Local energies for atoms coupled to cavities on a graph of six sites and ten bonds

The bonds ⟨ij⟩ are 1–2, 1–3, 1–4, 2–5, 2–6, 3–4, 3–5, 3–6, 4–5, 4–6. N bosonic excitations hop by −Σ t(bᵢ†bⱼ + bⱼ†bᵢ). On sites 1, 2, 5 and 6 a two-level atom holds at most one, at energy δ, and elsewhere a cavity holds any number, at energy 0. Enclose the lowest eigenvalue E₀ for
  (a) N = 2; t = 1; δ = −8
  (b) N = 2; t = 2 on 1–2, 2–5, 2–6 and 1 elsewhere; δ = −1
  (c) N = 2; t = 3 on 3–4 and 1 elsewhere; δ = 4

Bounds are rounded outwards (lower ones down, upper ones up). Percentages come from the rounded numbers as printed.

(a) Use the symmetric wavefunction ψ of the N positions, labelled by the sites' occupations. A hop from a site with n bosons then carries a factor n. No off-diagonal element is positive, so by Perron–Frobenius some ground state is nonnegative and has every symmetry. Up to the site permutations (1 5 6), (1 5) and (3 4), the amplitudes (with their weights) are ψ₁ on 110000 (6), ψ₂ on 101000 (12), ψ₃ on 100010 (6), ψ₄ on 011000 (4), ψ₅ on 002000 (2), ψ₆ on 001100 (2). The weight w counts the configurations that share an amplitude, times N!/Π nᵢ!. H is symmetric for the squared norm Σ wψ², and ⟨H⟩ = Σ wψ(Hψ)/Σ wψ². On the amplitudes, H acts as
  (Hψ)₁ = −16ψ₁ − 2ψ₃ − 2ψ₄
  (Hψ)₂ = −9ψ₂ − 2ψ₃ − ψ₄ − ψ₅ − ψ₆
  (Hψ)₃ = −2ψ₁ − 4ψ₂ − 16ψ₃
  (Hψ)₄ = −3ψ₁ − 3ψ₂ − 9ψ₄
  (Hψ)₅ = −6ψ₂ − 2ψ₆
  (Hψ)₆ = −6ψ₂ − 2ψ₅
The row sums are −20, −14, −22, −15, −8, −8, so E₀ ≥ −22 (Gershgorin).

For any positive ψ, the lowest level is a weighted average of the entry-by-entry ratios Hψ/ψ, as the overlap of ψ with that nonnegative ground state shows. So the least ratio is a lower bound (Barta), while ⟨H⟩ is an upper bound. ψ = (3, 1, 3, 2, 1, 1) gives Hψ = (−58, −19, −58, −30, −8, −8), with ratios of about −19.33, −19, −19.33, −15, −8, −8. The least gives E₀ ≥ −58/3 ≥ −19.3334, and ⟨H⟩ = (−1044 − 228 − 1044 − 240 − 16 − 16)/(54 + 12 + 54 + 16 + 2 + 2) = −647/35 ≤ −18.4857.

ψ = (18, 5, 19, 7, 2, 2) gives Hψ = (−340, −94, −360, −132, −34, −34), with ratios of about −18.89, −18.8, −18.95, −18.86, −17, −17. The least gives E₀ ≥ −360/19 ≥ −18.9474, and ⟨H⟩ = (−36720 − 5640 − 41040 − 3696 − 136 − 136)/(1944 + 300 + 2166 + 196 + 8 + 8) ≤ −18.9026.

ψ = (72, 20, 77, 28, 8, 8) gives Hψ = (−1362, −378, −1456, −528, −136, −136), with ratios of about −18.92, −18.9, −18.91, −18.86, −17, −17. The least gives E₀ ≥ −227/12 ≥ −18.9167, and ⟨H⟩ = (−588384 − 90720 − 672672 − 59136 − 2176 − 2176)/(31104 + 4800 + 35574 + 3136 + 128 + 128) ≤ −18.9029.

Hence −18.9167 ≤ E₀ ≤ −18.9029, a gap of 0.48% of the trial energy's depth below the best unsymmetrized configuration (at −16). Numerically (uncertified) E₀ ≈ −18.9038, so the lower bound has 93% of the slack.

(b) Now
  (Hψ)₁ = −2ψ₁ − 4ψ₃ − 2ψ₄
  (Hψ)₂ = −2ψ₂ − 2ψ₃ − 2ψ₄ − ψ₅ − ψ₆
  (Hψ)₃ = −4ψ₁ − 4ψ₂ − 2ψ₃
  (Hψ)₄ = −3ψ₁ − 6ψ₂ − 2ψ₄
  (Hψ)₅ = −6ψ₂ − 2ψ₆
  (Hψ)₆ = −6ψ₂ − 2ψ₅
The row sums are −8, −8, −10, −11, −8, −8, so E₀ ≥ −11.

ψ = (4, 3, 4, 4, 3, 3) gives Hψ = (−32, −28, −36, −38, −24, −24), with ratios of about −8, −9.33, −9, −9.5, −8, −8. The least gives E₀ ≥ −19/2 = −9.5, and ⟨H⟩ = (−768 − 1008 − 864 − 608 − 144 − 144)/(96 + 108 + 96 + 64 + 18 + 18) = −8.84.

ψ = (9, 8, 10, 11, 7, 7) gives Hψ = (−80, −72, −88, −97, −62, −62), with ratios of about −8.89, −9, −8.8, −8.82, −8.86, −8.86. The least gives E₀ ≥ −9, and ⟨H⟩ = (−4320 − 6912 − 5280 − 4268 − 868 − 868)/(486 + 768 + 600 + 484 + 98 + 98) ≤ −8.8855.

ψ = (56, 51, 62, 69, 45, 45) gives Hψ = (−498, −454, −552, −612, −396, −396), with ratios of about −8.89, −8.90, −8.90, −8.87, −8.8, −8.8. The least gives E₀ ≥ −276/31 ≥ −8.9033, and ⟨H⟩ = (−167328 − 277848 − 205344 − 168912 − 35640 − 35640)/(18816 + 31212 + 23064 + 19044 + 4050 + 4050) ≤ −8.8861.

Hence −8.9033 ≤ E₀ ≤ −8.8861, a gap of 0.25% of the trial energy's depth below the best unsymmetrized configuration (at −2). Numerically E₀ ≈ −8.8863, so the lower bound has 99% of the slack.

(c) Now
  (Hψ)₁ = 8ψ₁ − 2ψ₃ − 2ψ₄
  (Hψ)₂ = ψ₂ − 2ψ₃ − ψ₄ − ψ₅ − ψ₆
  (Hψ)₃ = −2ψ₁ − 4ψ₂ + 8ψ₃
  (Hψ)₄ = −3ψ₁ − 3ψ₂ + ψ₄
  (Hψ)₅ = −6ψ₂ − 6ψ₆
  (Hψ)₆ = −6ψ₂ − 6ψ₅
The row sums are 4, −4, 2, −5, −12, −12, so E₀ ≥ −12.

ψ = (1, 1, 1, 1, 3, 3) gives Hψ = (4, −8, 2, −5, −24, −24), with ratios 4, −8, 2, −5, −8, −8. The least gives E₀ ≥ −8, and ⟨H⟩ = (24 − 96 + 12 − 20 − 144 − 144)/(6 + 12 + 6 + 4 + 18 + 18) = −23/4 = −5.75.

ψ = (1, 3, 1, 2, 11, 11) gives Hψ = (2, −23, −6, −10, −84, −84), with ratios of about 2, −7.67, −6, −5, −7.64, −7.64. The least gives E₀ ≥ −23/3 ≥ −7.6667, and ⟨H⟩ = (12 − 828 − 36 − 80 − 1848 − 1848)/(6 + 108 + 6 + 16 + 242 + 242) = −1157/155 ≤ −7.4645.

ψ = (2, 14, 4, 6, 53, 53) gives Hψ = (−4, −106, −28, −42, −402, −402), with ratios of about −2, −7.57, −7, −7, −7.58, −7.58. The least gives E₀ ≥ −402/53 ≥ −7.5850, and ⟨H⟩ = (−48 − 17808 − 672 − 1008 − 42612 − 42612)/(24 + 2352 + 96 + 144 + 5618 + 5618) ≤ −7.5628.

Hence −7.5850 ≤ E₀ ≤ −7.5628, a gap of 0.29% of the trial energy's depth below the best unsymmetrized configuration (at 0). Numerically E₀ ≈ −7.5679, so the lower bound has 77% of the slack.